He⁺ in a spherical cavity with a harmonic potential: hypervirial bounds

In atomic units, H = −½∇² − 2/r + 2r² acts in the 3D continuum region r < 1, with ψ = 0 at r = 1. Use moments of the density to locate E, the lowest level with ℓ = 1, and its force on the wall at r = R = 1, meaning −∂E/∂R at fixed potential. Levels are counted within that sector.

Bounds, including intermediate ones, are rounded outwards (lower ones down, upper ones up). Gaps come from the printed numbers.

With r = x and e = 2E, u = r × (radial function) obeys −u″ + Qu = eu, where Q = 2/x² − 4/x + 4x². Let ∫u² dx = 1 and w = u′(1)². For g(0) = 0, the commutator with g∂ + ∂g gives ⟨Dg⟩ = g(1)w, where Dg = ½g‴ + 2(e − Q)g′ − Q′g. So
  g = x: w = 2e + 4⟨1/x⟩ − 16⟨x²⟩
  g = x²: w = 4e⟨x⟩ − 4⟨1/x⟩ + 12 − 24⟨x³⟩
  g = x³: w = 6e⟨x²⟩ − 5 + 20⟨x⟩ − 32⟨x⁴⟩
  g = x⁴: w = 8e⟨x³⟩ + 28⟨x²⟩ − 40⟨x⁵⟩
  g = x⁵: w = 10e⟨x⁴⟩ + 14⟨x²⟩ + 36⟨x³⟩ − 48⟨x⁶⟩
  g = x⁶: w = 12e⟨x⁵⟩ + 40⟨x³⟩ + 44⟨x⁴⟩ − 56⟨x⁷⟩
  g = x⁷: w = 14e⟨x⁶⟩ + 81⟨x⁴⟩ + 52⟨x⁵⟩ − 64⟨x⁸⟩
  g = x⁸: w = 16e⟨x⁷⟩ + 140⟨x⁵⟩ + 60⟨x⁶⟩ − 72⟨x⁹⟩
If Dg > 0 inside and g(1) ≤ 0, the two sides have opposite signs, so no level has that e. Dg is linear in e, so checking two energies excludes all between. The windows below are placed knowing the levels, from local-energy bounds.

The term 2r² is at least 0. Removing the wall at r = 1 lowers every level, to the Coulomb level n = 1 + 1 = 2, so E ≥ −2²/(2·2²) = −0.5000. The search therefore starts at e = −1.

g = x − 3x² + 2x³ has g(1) = 0 and
  x·Dg = e(2x − 12x² + 12x³) + 16 − 46x + 40x² − 16x³ + 72x⁴ − 64x⁵.
At e = −1 that is 16 − 48x + 52x² − 28x³ + 72x⁴ − 64x⁵, whose coefficients of x^j(1 − x)^(5 − j) are 16, 32, 20, 0, 60, 0.
At e = 6 that is 16 − 34x − 32x² + 56x³ + 72x⁴ − 64x⁵, which stays above 0.3 on 0 < x < 1, coming closest near x = 0.55.
This excludes −1 ≤ e ≤ 6.

g = 2x + x² + 12x³ − 62x⁴ + 71x⁵ − 24x⁶ has g(1) = 0 and
  x·Dg = e(4x + 4x² + 72x³ − 496x⁴ + 710x⁵ − 288x⁶) + 4 − 48x + 240x² − 774x³ + 1572x⁴ − 1440x⁵ + 2480x⁶ − 3408x⁷ + 1344x⁸.
At e = 6 that is 4 − 24x + 264x² − 342x³ − 1404x⁴ + 2820x⁵ + 752x⁶ − 3408x⁷ + 1344x⁸, which stays above 3.4 on 0 < x < 1, coming closest near x = 0.05.
At e = 9 that is 4 − 12x + 276x² − 126x³ − 2892x⁴ + 4950x⁵ − 112x⁶ − 3408x⁷ + 1344x⁸, which stays above 0.56 on 0 < x < 1, coming closest near x = 0.57.
This excludes 6 ≤ e ≤ 9.

g = x − 55x³ + 148x⁴ − 349x⁶ + 373x⁷ − 118x⁸ has g(1) = 0 and
  x·Dg = e(2x − 330x³ + 1184x⁴ − 4188x⁶ + 5222x⁷ − 1888x⁸) + 4 + 275x − 1100x² + 4128x³ − 13960x⁴ + 16617x⁵ − 3044x⁶ − 7080x⁷ + 19544x⁸ − 23872x⁹ + 8496x¹⁰.
At e = 25 that is 4 + 325x − 1100x² − 4122x³ + 15640x⁴ + 16617x⁵ − 107744x⁶ + 123470x⁷ − 27656x⁸ − 23872x⁹ + 8496x¹⁰, which stays above 1.2 on 0 < x < 1, coming closest near x = 0.71.
At e = 28 that is 4 + 331x − 1100x² − 5112x³ + 19192x⁴ + 16617x⁵ − 120308x⁶ + 139136x⁷ − 33320x⁸ − 23872x⁹ + 8496x¹⁰, which stays above 0.39 on 0 < x < 1, coming closest near x = 0.35.
This excludes 25 ≤ e ≤ 28.

Local-energy bounds show that the lowest level is the only one between e = 9 and 25, with the next Δ ≈ 37.5 higher. For each degree of g, linear programs extend chains of excluded windows inwards from those two values until the steps become small, each aimed part of the way to the known level and checked exactly. On what is left, any g with g(1) = 1 puts w between the extremes of Dg.
degree | new windows | e ≥ | e ≤ | gap/Δ | w ≥ | w ≤ | seconds
4 | 0 | 9 | 25 | 0.43 | 20 | 54 | 0.06
6 | 2 | 9 | 25 | 0.43 | 21 | 54 | 0.1
8 | 11 | 13.4 | 15.7 | 0.061 | 29.2 | 33.8 | 0.3
10 | 15 | 13.935 | 14.031 | 0.0026 | 30.23 | 30.43 | 0.5
12 | 17 | 13.9987 | 14.0026 | 1.0e-4 | 30.3647 | 30.3727 | 0.8
14 | 14 | 13.99997 | 14.00018 | 5.6e-6 | 30.36720 | 30.36766 | 0.8
The best of these give 6.99998 ≤ E ≤ 7.00009, and the force w/(2R³) = w/2 lies between 15.18360 and 15.18383.

The eigenfunction has e ≈ 14.00, ⟨1/x⟩ ≈ 1.970, ⟨x⟩ ≈ 0.5644 and ⟨x²⟩ ≈ 0.3445 (uncertified), so the first relation reads w ≈ 28.00 + 7.88 − 5.51 ≈ 30.4.